Barta's bound for the Heisenberg model on an 11-site fragment of the body-centred cubic lattice

For 11 spins 1/2, H = Σ Sᵢ·Sⱼ over 12 bonds: 1–3, 1–4, 2–5, 2–6, 3–7, 4–7, 4–8, 5–8, 5–9, 6–9, 8–10, 8–11. Bound the lowest energy E with total Sᶻ = 1/2, and the step from E to the lowest energy with Sᶻ = 3/2.

Bounds are rounded outwards (lower ones down, upper ones up) unless marked “about”. Errors and the step's range come from the printed bounds.

Rotating the sublattice {1,2,7,8,9} by π about z (Marshall) makes every exchange element −1/2, so E ≥ min Hψ/ψ for any ψ > 0 on the 462 configurations with 5 spins down. By Lieb–Mattis the ground state has spin (6 − 5)/2 = 1/2, so E is its energy. If a counts antiparallel bonds, ψ = 1 has Hψ/ψ = 3 − a. As a is at most 12 and averages 12×2×5×6/(11×10) = 72/11, −9 ≤ E ≤ −3.545.

Take ψ = tᵃ with t = 1.38. Exchanging an antiparallel bond's spins adds −½t^(the change in a) to the diagonal energy. The worst configuration at each a:
a | configurations | down spins of the worst | Hψ/ψ
12 | 1 | {1,2,7,8,9} | −3 − ½(4t⁻² + 6t⁻³ + 2t⁻⁵) ≥ −5.392
11 | 4 | {1,5,6,7,8} | −2.5 − ½(4t⁻¹ + 4t⁻² + 3t⁻³) ≥ −5.571
10 | 11 | {3,4,5,6,8} | −2 − ½(2t + 4t⁻¹ + 4t⁻²) ≥ −5.880
9 | 38 | {1,2,5,7,8} | −1.5 − ½(t³ + t² + 2t⁻¹ + 2t⁻² + 3t⁻³) ≥ −5.587
8 | 62 | {2,3,4,5,8} | −1 − ½(t³ + t² + 2t + 2t⁻¹ + 2t⁻²) ≥ −5.896
7 | 108 | {1,2,3,5,8} | −0.5 − ½(t³ + 2t² + t + 3t⁻¹) ≥ −5.496
6 | 135 | {1,2,4,5,8} | −½(2t³ + 2t² + 2t) ≥ −5.913
5 | 62 | {1,2,3,6,10} | 0.5 − ½(3t³ + 2t²) ≥ −5.347
4 | 25 | {1,2,3,6,7} | 1 − ½(t³ + t² + 2t) ≥ −2.647
3 | 12 | {1,4,8,10,11} | 1.5 − ½(t⁵ + t³ + t²) ≥ −3.269
2 | 4 | {1,3,4,7,10} | 2 − ½(t³ + t) ≥ −0.005
So E ≥ −5.913. Raising t worsens the row a = 6, and lowering it a = 10. Numerically, those values of a hold 3.8% and 21% of the true state's weight.

For comparison, H is the sum of the stars of 2 and 4 bonds around {1,2,7,8,9}, with the minima −(2 + 2)/4 and −(4 + 2)/4, so E ≥ −4×1 − 1.5 = −5.5.

The eigenvector certifies −5.17960 ≤ E ≤ −5.17959. Barta's and Rayleigh's bounds, each optimized, with parameters counted after symmetry and errors relative to that upper end:
  tᵃ (1 parameter): −5.885 (14%) and −4.757 (8.2%)
  a factor per bond and site (8 parameters): −5.356 (3.4%) and −4.906 (5.3%)
  + pairs at distance 2 (14 parameters, 0.1 s): −5.284 (2.0%) and −5.17875 (0.016%)
  + all pairs (17 parameters): −5.274 (1.8%) and −5.17890 (0.013%)
Rayleigh's best t is about 1.548, and at its unrounded value Barta's bound is about −8.0.

With 4 spins down, such functions give [−4.504, −4.4069]. So by them alone the step lies between −4.504 + 5.1789 = 0.6749 and −4.4069 + 5.274 = 0.8671. That sector's eigenvector certifies [−4.41328, −4.41327], and the two eigenvectors narrow the difference to [0.76631, 0.76633].